Raising a lower bound a few operators at a time: 5 electrons in 5 orbitals of H₂N···H···AlH₂ with H1 1.41 Å from N and 1.67 Å from Al

The reacting complex H₂N···H···AlH₂, with H1 1.41 Å from N and 1.67 Å from Al, in a straight line. We keep 5 electrons in 5 localized ROHF/6-31G* orbitals of the doublet, and freeze the other 20. Filled in the mean field: 1 = σ(N–H1–Al), 2 = sp(N). Half filled: 3 = p(N) − sp(Al). Empty: 4 = p(Al), 5 = σ*(H1–Al).

Let a_p and b_p remove an up and a down electron from orbital p, and E_pq = a_p†a_q + b_p†b_q. Then H = Σ h_pq E_pq + ½ Σ (pq|rs) (E_pq E_rs − δ_qr E_ps) is defined by these rounded integrals, with h_pq = h_qp and (pq|rs) = (qp|rs) = (rs|pq). Any others are set to zero. That can drop small repulsion integrals, apart from their mean field, which we add to h. With that and the rounding, this H is only a model of the active space. Energies are in millihartree.
h11 = −2113, h22 = −2457, h33 = −1991, h44 = −952, h55 = −1292, h12 = −187, h13 = −329, h14 = −12, h15 = −200, h23 = −50, h24 = 43, h25 = 119, h34 = −6, h35 = 293, h45 = −5
(11|11) = 515, (11|22) = 356, (11|33) = 397, (11|44) = 252, (11|55) = 472, (22|22) = 741, (22|33) = 496, (22|44) = 163, (22|55) = 318, (33|33) = 489, (33|44) = 204, (33|55) = 354, (44|44) = 312, (44|55) = 264, (55|55) = 470
(12|12) = 19, (13|13) = 98, (14|14) = 13, (15|15) = 108, (23|23) = 50, (24|24) = 2, (25|25) = 16, (34|34) = 10, (35|35) = 58, (45|45) = 20
(11|12) = 24, (11|13) = −14, (11|15) = 118, (11|23) = 38, (11|24) = −2, (11|25) = −7, (11|35) = −39, (22|12) = 31, (22|13) = 135, (22|14) = 6, (22|15) = 11, (22|23) = −18, (22|24) = −25, (22|25) = −63, (22|34) = 5, (22|35) = −120, (33|12) = 22, (33|13) = 98, (33|14) = 2, (33|15) = 18, (33|23) = 8, (33|24) = −12, (33|25) = −30, (33|34) = 5, (33|35) = −96, (44|12) = −4, (44|13) = −49, (44|15) = −10, (44|23) = 17, (44|24) = 4, (44|25) = 10, (44|34) = −2, (44|35) = 37, (55|12) = 21, (55|13) = −21, (55|15) = 119, (55|23) = 35, (55|25) = −3, (55|35) = −28
(12|13) = 16, (12|14) = 2, (12|15) = 12, (12|23) = 24, (12|25) = −11, (12|34) = −2, (12|35) = −12, (13|15) = −14, (13|23) = −5, (13|24) = −8, (13|25) = −22, (13|34) = 4, (13|35) = −61, (14|24) = −3, (14|34) = −11, (14|45) = −14, (15|23) = 10, (15|25) = 4, (15|35) = −17, (23|24) = 3, (23|25) = −12, (23|34) = −2, (23|35) = 2, (24|25) = 3, (24|34) = 2, (24|35) = 6, (24|45) = 3, (25|35) = 18, (34|35) = −2, (34|45) = 13

E₀ is the lowest energy of this finite-basis H for 5 electrons with total spin 1/2. ⟨H⟩ is linear in the moments γ_pq = ⟨E_pq⟩ and Γ(pq|rs) = ⟨E_pq E_rs⟩ − δ_qr γ_ps, the spin-free one- and two-electron reduced density matrices (RDMs). As H is real, we can take the state to be real, with γ_pq = γ_qp and Γ(pq|rs) = Γ(rs|pq) = Γ(qp|sr). Minimizing ⟨H⟩ over all values of the moments that meet a chosen set of necessary conditions is a semidefinite program, and gives a lower bound (the variational 2-RDM method, or bootstrap).

Our operators are the excitations E_pq, the triplet excitations M_pq = √6 b_p†a_q, the singlet pairs S_pq = b_q a_p + b_p a_q, the triplet pairs T_pq = √6 a_q a_p, the hole pairs S† and T†, and c_p = √2 a_p and c†. The square roots only clear fractions. Averaging a state over all directions of its spin leaves γ and Γ unchanged, so we always do so, for trial states too. Then γ and Γ determine the averages of our operators' products. Normal ordering gives
⟨S_pq†S_rs⟩ = Γ(pr|qs) + Γ(ps|qr)
For holes, add 2δ_pq w_rs + 2δ_rs w_pq − δ_ps w_rq − δ_rq w_ps to each Γ(pq|rs), where w = δ − γ.

The N-representability conditions that we impose are:
- Sum rules, two for the number of electrons and one for the total spin: Σ γ_pp = 5, Σ_r Γ(pq|rr) = 4γ_pq and Σ Γ(pq|qp) = −4.
- Box bounds: 0 ≤ γ_pp ≤ 2, 0 ≤ Γ(pp|qq) ≤ 4, and any other γ is within ±1 and Γ within ±2.
- ⟨A†A⟩ ≥ 0 for each single operator A above.
- The square O†O has ⟨O†O⟩ ≥ 0 for every real combination O of the operators in a chosen basis, so that their moment matrix ⟨A†B⟩ is positive semidefinite. It has a block for each type of operator, and the constant 1 counts as type E. Complete blocks give the P (S, T), Q (S†, T†) and G (E, M) conditions.

This H is small enough to diagonalize, so we do that first. To make a trial state, we take the main kets of the exact lowest state, and optimize and round their amplitudes. This trial state, which we don't normalize, gives an upper bound. In its kets, pq creates the singlet pair a_p†b_q† + a_q†b_p†, pp creates a_p†b_p†, and a lone p creates a_p†.
ψ = 200|11 22 3⟩ − 19|22 35 1⟩ − 16|22 55 3⟩ − 9|15 22 3⟩ + 7|11 22 5⟩ − 6|25 33 1⟩ − 5|22 33 1⟩ − 4|22 55 1⟩ − 3|11 23 5⟩ − 3|22 44 1⟩ + 2|11 55 2⟩ − 2|11 55 3⟩ − 2|22 33 5⟩ − 2|22 44 3⟩ − 2|24 33 1⟩ − |13 22 4⟩
Its energy is U ≈ −6871.357, and its correlation energy, counted from its first ket, is 20. The orbitals hold 1.97, 2.00, 1.00, 0.00 and 0.03 electrons. By the gap we mean U minus the lower bound, and by a gain or loss a rise or fall of the lower bound. We also solve with complete blocks beforehand, and use that bound and E₀ to judge our progress and decide when to stop.

We start with these operators in the basis:
Complete blocks: E, M, S, T
The bound is then −6885.05.

At each step we look for single operators or small groups that would rule out the current minimizer, and shortlist them, mainly by cheap estimates that use ψ. We try each candidate by solving again, and keep the one that raises the bound most per operator. Those that we show or work through are picked afterwards: the winner, and a sample that favours large gains and violations. Choices are made before rounding, and ties or very near ties are broken arbitrarily. Gains, losses and computed bounds follow from the rounded gaps, so a very small gain or loss shows as zero. Moments, matrix entries, weights and other diagnostics are each rounded from unrounded values, so they can disagree in the last digits, or show as zero when small. Numbers are computed in floating point unless they are called proved. Proved bounds are rounded outwards, and the windows between them come from the printed numbers, as do percentages. By the minimizer we mean the optimal moments, taken near their analytic centre if they aren't unique.

The dual solution is a certificate: it writes ⟨H⟩ as the bound plus nonnegative terms, such as weighted squares. A term's slack is its value in ψ, so the slacks add up to the gap and show where the bound, or ψ, falls short. In a tight certificate, an operator's square can therefore have a large weight only if the operator nearly annihilates ψ. A certificate's split into squares isn't unique, so squares that we quote in different places can come from different splits.

Step 1. The gap is 13.69. We try 22 candidates, and show 6.
Slack in each block or other part of the certificate, leaving out any that rounds to zero: single operators 0.1, E 7.1, M 5.4, S 1.1.
Terms with most slack, taking at most one from each block: the square of E11 + 0.92 E55 + 0.85 E44 − 2.26 + … with weight 162 has 3.5; the square of M35 + 0.75 M15 − 0.71 M13 + 0.52 M21 + … with weight 21 has 2.3.
(a) The minimizer has Γ(13|13) = −0.14 (0.00 in ψ; coefficient 98 in ⟨H⟩). For A = S33† and B = S11†,
⟨A†A⟩ = 4 − 4γ33 + 2Γ(33|33) = 0.00
⟨A†B⟩ = 2Γ(13|13) = −0.28, ⟨B†B⟩ = 4 − 4γ11 + 2Γ(11|11) = 0.04
So O = A + 0.9B has ⟨O†O⟩ = −0.47, against 0.026 in ψ.
Adding S11† and S33† gains 4.14.
(b) The minimizer has Γ(13|13) = −0.14 (0.00 in ψ; coefficient 98 in ⟨H⟩) and Γ(23|23) = −0.14 (0.00 in ψ; coefficient 50 in ⟨H⟩). For A = S33†, B = S11† and C = S22†,
⟨A†A⟩ = 4 − 4γ33 + 2Γ(33|33) = 0.00
⟨A†B⟩ = 2Γ(13|13) = −0.28, ⟨B†B⟩ = 4 − 4γ11 + 2Γ(11|11) = 0.04
⟨A†C⟩ = 2Γ(23|23) = −0.28, ⟨B†C⟩ = 2Γ(12|12) = −0.01, ⟨C†C⟩ = 4 − 4γ22 + 2Γ(22|22) = 0
So O = A + 0.7B + 0.7C has ⟨O†O⟩ = −0.77, against 0.022 in ψ.
Adding S11†, S22† and S33† gains 7.03.
(c) The minimizer has Γ(23|23) = −0.14 (0.00 in ψ; coefficient 50 in ⟨H⟩). For A = S22† and B = S33†,
⟨A†A⟩ = 4 − 4γ22 + 2Γ(22|22) = 0
⟨A†B⟩ = 2Γ(23|23) = −0.28, ⟨B†B⟩ = 4 − 4γ33 + 2Γ(33|33) = 0.00
So O = A + B has ⟨O†O⟩ = −0.56, against 0.008 in ψ.
Adding S22† and S33† gains 3.11.
Gains from other candidates: S11† and S55† → 0.04; S12† and S33† → 0.10; S13† and S33† → 0.27.
We keep S11†, S22† and S33†. Since S11† puts an electron into the nearly full σ(N–H1–Al), it nearly annihilates ψ, and its square averages to only 0.026 there. The new certificate has S11† in the square of S33† + 0.75 S11† + 0.27 S22†, with weight 19, and its cross terms with S11† supply 58 of the coefficient 98 of Γ(13|13) in ⟨H⟩.

Step 2. The gap is 6.66. We try 13 candidates, and show 6.
Terms with most slack: the square of E11 + 0.92 E44 + 0.88 E55 − 2.27 + … with weight 145 has 1.3; the square of M15 − 0.6 M11 + 0.51 M55 − 0.34 M35 + … with weight 40 has 1.1; the square of S15 + 0.47 S55 + 0.43 S44 + 0.19 S33 + … with weight 83 has 0.6.
(a) The minimizer has Γ(13|23) = 0.021 (−0.001 in ψ; coefficient −10 in ⟨H⟩), Γ(11|22) = 3.915 (3.938 in ψ), γ11 = 1.964, γ22 = 1.984, γ33 = 1.002, Γ(12|21) = −1.962 and Γ(33|33) = 0.020. For O = S12† − 0.7 S33†,
⟨O†O⟩ = [2 − γ11 − γ22 + Γ(11|22) + Γ(12|21)] + 0.49[4 − 4γ33 + 2Γ(33|33)] − 2.8Γ(13|23) = 0.005 + 0.016 − 0.059 = −0.038, against 0.0076 in ψ.
Adding S12† gains 0.14.
(b) The minimizer has Γ(22|22) = 1.969 (1.995 in ψ). For A = S22† and B = S25†,
⟨A†A⟩ = 4 − 4γ22 + 2Γ(22|22) = 0.0002
⟨A†B⟩ = −2γ25 + 2Γ(22|25) = 0.0066, ⟨B†B⟩ = 2 − γ22 − γ55 + Γ(22|55) + Γ(25|52) = 0.009
So O = A − 0.5B has ⟨O†O⟩ = −0.0042, against 0.0011 in ψ.
Adding S25† gains 0.13.
(c) The minimizer has Γ(13|13) = −0.022 (−0.001 in ψ; coefficient 98 in ⟨H⟩). For A = S33†, B = S11† and C = S44†,
⟨A†A⟩ = 4 − 4γ33 + 2Γ(33|33) = 0.0334
⟨A†B⟩ = 2Γ(13|13) = −0.04362, ⟨B†B⟩ = 4 − 4γ11 + 2Γ(11|11) = 0.0570
⟨A†C⟩ = 2Γ(34|34) = 0.005, ⟨B†C⟩ = 2Γ(14|14) = −0.096, ⟨C†C⟩ = 4 − 4γ44 + 2Γ(44|44) = 3.96
So O = A + 0.8B + 0.02C has ⟨O†O⟩ = −0.0012, against 0.022 in ψ.
Adding S44† gains 0.02.
Gains from other candidates: S15† → 0.09; S34† → 0.08; S55† → 0.76.
We keep S55†, which puts a singlet pair into σ*(H1–Al). To see why S11† and S55† go together, note that S11†|22 55 3⟩ = S55†|11 22 3⟩. These kets have amplitudes −16 and 200 in ψ, so they cancel in S11† + 0.08 S55†. Its square averages to 0.00081 in ψ, against 0.026 for S11† alone. The new certificate has S55† in the square of S22† + 0.97 S33† + 0.96 S11† + 0.11 S55†, with weight 16, and its cross terms with S55† supply 7.2 of the coefficient 16 of Γ(25|25) in ⟨H⟩.

Step 3. The gap is 5.90. We try 11 candidates, and show 8.
Slack by part: E 2.9, M 2.2, S 0.6, S† 0.2.
(a) The minimizer has Γ(22|22) = 1.970 (1.995 in ψ) and Γ(23|25) = 0.06 (0.00 in ψ; coefficient −24 in ⟨H⟩). For A = S22† and B = S35†,
⟨A†A⟩ = 4 − 4γ22 + 2Γ(22|22) = 0.001
⟨A†B⟩ = 2Γ(23|25) = 0.114, ⟨B†B⟩ = 2 − γ33 − γ55 + Γ(33|55) + Γ(35|53) = 1.00
So O = A − 0.1B has ⟨O†O⟩ = −0.012, against 0.010 in ψ.
Adding S35† gains 0.42.
(b) The minimizer has Γ(22|22) = 1.970 (1.995 in ψ) and Γ(22|24) = 0.021 (0.000 in ψ; coefficient −50 in ⟨H⟩). For A = S22†, B = S24† and C = S55†,
⟨A†A⟩ = 4 − 4γ22 + 2Γ(22|22) = 0.0009
⟨A†B⟩ = −2γ24 + 2Γ(22|24) = 0.0038, ⟨B†B⟩ = 2 − γ22 − γ44 + Γ(22|44) + Γ(24|42) = 0.011
⟨A†C⟩ = 2Γ(25|25) = −0.058, ⟨B†C⟩ = 2Γ(25|45) = 0.00, ⟨C†C⟩ = 4 − 4γ55 + 2Γ(55|55) = 3.91
So O = A − 0.3B + 0.01C has ⟨O†O⟩ = −0.0012, against 0.00026 in ψ.
Adding S24† gains 0.02.
(c) The minimizer has Γ(13|23) = 0.021 (−0.001 in ψ; coefficient −10 in ⟨H⟩), Γ(11|22) = 3.917 (3.938 in ψ), γ11 = 1.966, γ22 = 1.985, γ33 = 1.005, Γ(12|21) = −1.963 and Γ(33|33) = 0.018. For O = S12† − 0.8 S33†,
⟨O†O⟩ = [2 − γ11 − γ22 + Γ(11|22) + Γ(12|21)] + 0.64[4 − 4γ33 + 2Γ(33|33)] − 3.2Γ(13|23) = 0.003 + 0.010 − 0.067 = −0.054, against 0.0091 in ψ.
Adding S12† gains 0.18.
Gains from other candidates: S13† → 0.18; S15† → 0.16; S25† → 0.08; S34† → 0.06; S44† → 0.04.
We keep S35†, which puts a singlet pair into p(N) − sp(Al) and σ*(H1–Al).

In tables, O combines the new operators, and perhaps some already in the basis, so that its square has a negative average at the minimizer.

Step 4. The gap is 5.48. We try 11 candidates, and show 6.
The minimizer has Γ(22|22) = 1.975 (1.995 in ψ) and Γ(23|25) = 0.030 (0.000 in ψ; coefficient −24 in ⟨H⟩). For A = S22†, B = S33†, C = S35† and D = S34†,
⟨A†A⟩ = 4 − 4γ22 + 2Γ(22|22) = 0.0044
⟨A†B⟩ = 2Γ(23|23) = −0.0046, ⟨B†B⟩ = 4 − 4γ33 + 2Γ(33|33) = 0.019
⟨A†C⟩ = 2Γ(23|25) = 0.0596, ⟨B†C⟩ = −2γ35 + 2Γ(33|35) = −0.080, ⟨C†C⟩ = 2 − γ33 − γ55 + Γ(33|55) + Γ(35|53) = 1.00
⟨A†D⟩ = 2Γ(23|24) = −0.044, ⟨B†D⟩ = −2γ34 + 2Γ(33|34) = 0.065, ⟨C†D⟩ = −γ45 + Γ(33|45) + Γ(34|53) = 0.00, ⟨D†D⟩ = 2 − γ33 − γ44 + Γ(33|44) + Γ(34|43) = 0.99
So O = A − 0.3B − 0.1C + 0.06D has ⟨O†O⟩ = −0.0019, against 0.010 in ψ.
Adding S34† gains 0.07.
Other candidates:
add | O | ⟨O†O⟩ | in ψ | gain
S12† | S12† − 0.8 S33† | −0.041 | 0.0091 | 0.11
S13† | S22† + 0.9 S13† − 0.2 S35† | −0.038 | 0.0075 | 0.46
S23† | S23† − 0.9 S22† + 0.1 S35† | −0.016 | 0.0051 | 0.34
S24† | S22† − 0.3 S24† − 0.06 S35† + 0.01 S55† | −0.0011 | 0.0039 | 0.01
S25† | S22† − 0.3 S25† − 0.05 S35† + 0.01 S55† | −0.00091 | 0.0031 | 0.03
We keep S13†, which puts a singlet pair into σ(N–H1–Al) and p(N) − sp(Al). Note that S13†|22 35 1⟩ = −S35†|11 22 3⟩ and S13†|15 22 3⟩ = −S35†|11 22 3⟩. In ψ, |22 35 1⟩, |15 22 3⟩ and |11 22 3⟩ have amplitudes −19, −9 and 200, so they cancel in S13† − 0.14 S35†. Its square averages to 0.0045 in ψ, against 0.026 for S13† alone. The new certificate has S13† in the square of S22† + 0.44 S33† + 0.37 S11† + 0.36 S13† − 0.08 S35† + …, with weight 50, and its cross terms with S13† supply 32 of the coefficient 196 of Γ(13|33) in ⟨H⟩.

Step 5. The gap is 5.02. We try 10 candidates, and show 6.
(a) The minimizer has Γ(13|23) = 0.015 (−0.001 in ψ; coefficient −10 in ⟨H⟩), γ11 = 1.967, γ22 = 1.989, γ33 = 1.000, Γ(11|22) = 3.924, Γ(12|21) = −1.964 and Γ(33|33) = 0.008. For O = S12† − 0.8 S33†,
⟨O†O⟩ = [2 − γ11 − γ22 + Γ(11|22) + Γ(12|21)] + 0.64[4 − 4γ33 + 2Γ(33|33)] − 3.2Γ(13|23) = 0.004 + 0.010 − 0.048 = −0.034, against 0.0091 in ψ.
Adding S12† gains 0.16.
(b) The minimizer has Γ(22|33) = 1.985 (1.997 in ψ) and Γ(25|35) = −0.039 (−0.010 in ψ; coefficient 36 in ⟨H⟩). For A = S23†, B = S11† and C = S55†,
⟨A†A⟩ = 2 − γ22 − γ33 + Γ(22|33) + Γ(23|32) = 0
⟨A†B⟩ = 2Γ(12|13) = −0.003, ⟨B†B⟩ = 4 − 4γ11 + 2Γ(11|11) = 0.055
⟨A†C⟩ = 2Γ(25|35) = −0.078, ⟨B†C⟩ = 2Γ(15|15) = −0.39, ⟨C†C⟩ = 4 − 4γ55 + 2Γ(55|55) = 3.91
So O = A + 0.5B + 0.07C has ⟨O†O⟩ = −0.0083, against 0.0030 in ψ.
Adding S23† gains 0.33.
Gains from other candidates: S15† → 0.11; S24† → 0.02; S25† → 0.07; S44† → 0.02.
We keep S23†, which puts a singlet pair into sp(N) and p(N) − sp(Al). Since S23† puts an electron into the nearly full sp(N), it nearly annihilates ψ, and its square averages to only 0.0011 there. The new certificate has S23† in the square of S23† + 0.22 S11† + 0.17 S13† + 0.03 S55† + …, with weight 80, and its cross terms with S23† supply 10 of the coefficient 36 of Γ(25|35) in ⟨H⟩.

Step 6. The gap is 4.69. We try 8 candidates, and show 6.
Terms with most slack: the square of E11 + 0.94 E55 − 0.91 E13 − 2.33 + … with weight 150 has 1.3; the square of M11 − 0.79 M25 + 0.68 M23 + 0.53 M15 + … with weight 14 has 0.9.
(a) The minimizer has Γ(22|24) = 0.022 (0.000 in ψ; coefficient −50 in ⟨H⟩) and Γ(22|22) = 1.981 (1.995 in ψ). For A = S22†, B = S24†, C = S35† and D = S55†,
⟨A†A⟩ = 4 − 4γ22 + 2Γ(22|22) = 0.00332
⟨A†B⟩ = −2γ24 + 2Γ(22|24) = 0.00237, ⟨B†B⟩ = 2 − γ22 − γ44 + Γ(22|44) + Γ(24|42) = 0.0052
⟨A†C⟩ = 2Γ(23|25) = 0.0448, ⟨B†C⟩ = Γ(23|45) + Γ(25|43) = −0.001, ⟨C†C⟩ = 2 − γ33 − γ55 + Γ(33|55) + Γ(35|53) = 1.00
⟨A†D⟩ = 2Γ(25|25) = −0.073, ⟨B†D⟩ = 2Γ(25|45) = 0.000, ⟨C†D⟩ = −2γ35 + 2Γ(35|55) = −0.08, ⟨D†D⟩ = 4 − 4γ55 + 2Γ(55|55) = 3.91
So O = A − 0.4B − 0.04C + 0.02D has ⟨O†O⟩ = −0.0010, against 0.0025 in ψ.
Adding S24† gains 0.03.
(b) The minimizer has Γ(13|23) = 0.016 (−0.001 in ψ; coefficient −10 in ⟨H⟩), γ11 = 1.967, γ22 = 1.990, γ33 = 0.999, Γ(11|22) = 3.923, Γ(12|21) = −1.965 and Γ(33|33) = 0.006. For O = S12† − 0.8 S33†,
⟨O†O⟩ = [2 − γ11 − γ22 + Γ(11|22) + Γ(12|21)] + 0.64[4 − 4γ33 + 2Γ(33|33)] − 3.2Γ(13|23) = 0.001 + 0.010 − 0.051 = −0.040, against 0.0091 in ψ.
Adding S12† gains 0.31.
(c) The minimizer has Γ(22|33) = 1.985 (1.997 in ψ) and Γ(13|52) = −0.006 (−0.002 in ψ; coefficient −44 in ⟨H⟩). For A = S15† and B = S23†,
⟨A†A⟩ = 2 − γ11 − γ55 + Γ(11|55) + Γ(15|51) = 0.0024
⟨A†B⟩ = Γ(12|53) + Γ(13|52) = −0.0039, ⟨B†B⟩ = 2 − γ22 − γ33 + Γ(22|33) + Γ(23|32) = 0.0021
So O = A + B has ⟨O†O⟩ = −0.0033, against 0.0043 in ψ.
Adding S15† gains 0.12.
Gains from other candidates: S14† → 0.03; S25† → 0.18; S34† → 0.07.
We keep S12†, which puts a singlet pair into σ(N–H1–Al) and sp(N). The new certificate has S12† in the square of S23† + 0.67 S12† + 0.51 S22† + 0.18 S11† + …, with weight 44, and its cross terms with S12† supply 59 of the coefficient 270 of Γ(13|22) in ⟨H⟩.

With 8 operators added, the bound is −6875.74 and the gap is 4.38. We stop here, because little is left to gain in this way.

Gains from completing one block: S† → 0.44; T† → 0.00.
Completing every block, which gives all of P, Q and G, would leave a gap of 3.91. Adding the T1 and T2 conditions as well, ⟨O†O + OO†⟩ ≥ 0 for every cubic O, would leave 0.737.

To see which of the first 5 choices still matter, we take each out of the final basis in turn:
operators | gain when added | loss if removed now
S11†, S22†, S33† | 7.03 | 9.27
S55† | 0.76 | 0.78
S35† | 0.42 | 0.79
S13† | 0.46 | 0.47
S23† | 0.33 | 0.48

A cheaper search takes the candidate with the highest score per operator at each step, without trying the others. Let −v be the lowest eigenvalue that the candidate's block would have at the minimizer, and s the average in ψ of that eigenvector's square. To offset the factors √6, we divide the violations in blocks M, T and T† by 3 before comparing them. From the same start, each score picks up to 8 operators, and stops sooner if it finds no candidate that fits. These are its picks, and the gap after each:
By the violation v: S22† and S33† → 10.58; S11† → 6.66; S12† → 6.52; S55† → 5.72; S13† and S35† → 4.86; S23† → 4.38.
By the relative violation v/(v + s): S22† and S33† → 10.58; S23† → 10.24; S13† → 9.55; S12† → 9.41; S11† → 5.86; S55† → 5.17; S15† → 5.04.
By their product v²/(v + s): S22† and S33† → 10.58; S11† → 6.66; S12† → 6.52; S55† → 5.72; S13† and S35† → 4.86; S23† → 4.38.
The search above left 4.38 after 8 operators.

The sum-of-squares certificate for the conditions that we chose, rounded to rational numbers and verified in exact arithmetic, proves E₀ ≥ −6875.74. These are some of its main squares:
weight | operator | slack
193 | E11 + 0.96 E55 − 0.59 E13 − 2.2 + … | 0.87
150 | S15 + 0.21 S33 + 0.17 S55 − 0.07 S25 + … | 0.27
123 | M15 + 0.14 M55 − 0.09 M51 + 0.09 M33 + … | 0.53
99 | E15 + 0.58 E13 − 0.53 E44 − 0.49 E35 + … | 0.46
81 | E25 + 0.31 E44 − 0.28 E23 + 0.24 E35 + … | 0.10
49 | E35 − 0.74 E13 + 0.63 E44 − 0.27 E21 + … | 0.33
The sum E11 + E55 counts the electrons in σ(N–H1–Al) and σ*(H1–Al) together, and that number fluctuates much less than its parts: its variance is 0.0044 in ψ, against 0.041 for E11 alone.

With the trial state, we have proved −6875.74 ≤ E₀ ≤ −6871.35, a window of 4.39, or 22% of ψ's correlation energy. Our earlier diagonalization gave E₀ ≈ −6871.88, so the lower bound is off by 3.86 and the upper by 0.53.